Freezing one spin at a time: a lower bound for 1,2-dihydro-1,2-azaborine in the Hubbard model

The molecule is C₄H₆BN, with the SMILES B1C=CC=CN1. Its six heavy atoms, numbered in that order, have one π orbital each, and the six bonds are 1–2–3–4–5–6 and 1–6. The Hamiltonian is H = −t Σ hᵢⱼ + Σ εᵢnᵢ + U Σ nᵢ↑nᵢ↓, where hᵢⱼ = Σσ (c†ᵢσ cⱼσ + h.c.) hops along a bond. Here t = 1 and U = 2, so energies are in units of t. The site energy εᵢ is 2 on boron 1, −2.5 on nitrogen 6, and 0 elsewhere.

We bound E₀, the lowest energy of this finite lattice model with six π electrons, from below using only 6×6 matrices.

Bounds are rounded outwards (lower ones down, upper ones up), unless marked “about”. Gaps and percentages come from the printed numbers.

The Hückel levels are −3.0864, −1.5414, −0.7104, 0.6638, 1.5000 and 2.6745, so six free electrons close a shell below a gap of 1.3742. Minimizing the one-body part and the interaction separately gives about −10.68. From above, the best determinant found gives −7.126 and a Lanczos vector of spin 0 over 400 determinants gives E₀ ≤ −7.438, a correlation energy of 0.312.

Every multiplet has a state with three electrons of each spin. Write H = H↑ + H↓, where H↑ has the up spins' one-body terms and half of the interaction. The down electrons don't move in H↑ (a Falicov–Kimball model), so its minimum is found by freezing them on three atoms, raising those by 1, and filling the lowest three levels. H↓ has the same minimum. There are 20 patterns, and all were bounded in interval arithmetic in <0.01 s. These are the lowest eight and the highest two. A bond is cut if just one of its ends holds a frozen electron.

frozen on | equivalent patterns | bonds cut | moving electrons there | energy ≥
{1, 3, 5} | 1 | 6 | 0.60 | −4.5722
{1, 3, 4} | 1 | 4 | 0.76 | −4.3995
{1, 2, 5} | 1 | 4 | 0.77 | −4.3946
{1, 4, 5} | 1 | 4 | 0.85 | −4.3648
{1, 2, 4} | 1 | 4 | 0.73 | −4.3448
{1, 2, 3} | 1 | 2 | 0.98 | −4.2750
{3, 4, 5} | 1 | 2 | 1.19 | −4.0542
{1, 5, 6} | 1 | 2 | 1.21 | −4.0311
{2, 4, 6} | 1 | 6 | 1.57 | −3.5383
{2, 3, 6} | 1 | 4 | 1.73 | −3.5038

With {1, 3, 5} frozen, the filled levels are −2.961, −1.162 and −0.449, and the next is 1.424. No pattern cuts more than its six bonds. Before rounding, the filled levels add up to the table's first energy, so E₀ ≥ 2×(−4.5722) = −9.1444. That closes 47% of the distance from −10.68 to the upper bound and leaves 547% of the correlation energy.

Nothing yet makes the frozen and the moving electrons share one density, as the two spins do at Sᶻ = 0 in any multiplet. Adding Σ wᵢ(nᵢ↑ − nᵢ↓) to H↑ and subtracting it from H↓ leaves H unchanged, and keeps the halves mirror images. A moving electron now pays wᵢ and a frozen one −wᵢ. The table gives densities per spin and atom for the pattern above, each rounded on its own, and tuned values of w, with w₁ = 0.

atom | frozen | moving | trial state | w
1 | 1 | 0.08 | 0.18 | 0
2 | 0 | 0.77 | 0.53 | 0.32
3 | 1 | 0.28 | 0.47 | 0.25
4 | 0 | 0.71 | 0.52 | 0.31
5 | 1 | 0.23 | 0.46 | 0.22
6 | 0 | 0.93 | 0.84 | 0.75

lowest patterns now | bonds cut | filled levels' sum ≥ | Σw over the pattern | energy ≥
{3, 5, 6} | 4 | −2.5563 | 1.22 | −3.7763
{1, 3, 5} | 6 | −3.2973 | 0.47 | −3.7673
{1, 5, 6} | 2 | −2.7961 | 0.97 | −3.7661
{2, 4, 6} | 6 | −2.3858 | 1.38 | −3.7658
{1, 3, 6} | 4 | −2.7650 | 1 | −3.7650
{1, 2, 6} | 2 | −2.6889 | 1.07 | −3.7589

So E₀ ≥ 2×(−3.7763) = −7.5526, and the gap shrinks by 93%, to 37% of the correlation energy. For other electron numbers N the same steps give:

U | N | a lowest pattern at w = 0 | bonds cut | E₀ ≥ | with tuned w | E₀ ≤ (determinant)
2 | 4 | {1, 5} | 4 | −8.956 | −7.441 | −7.185
2 | 8 | {1, 2, 3, 4} | 2 | −5.034 | −3.678 | −3.373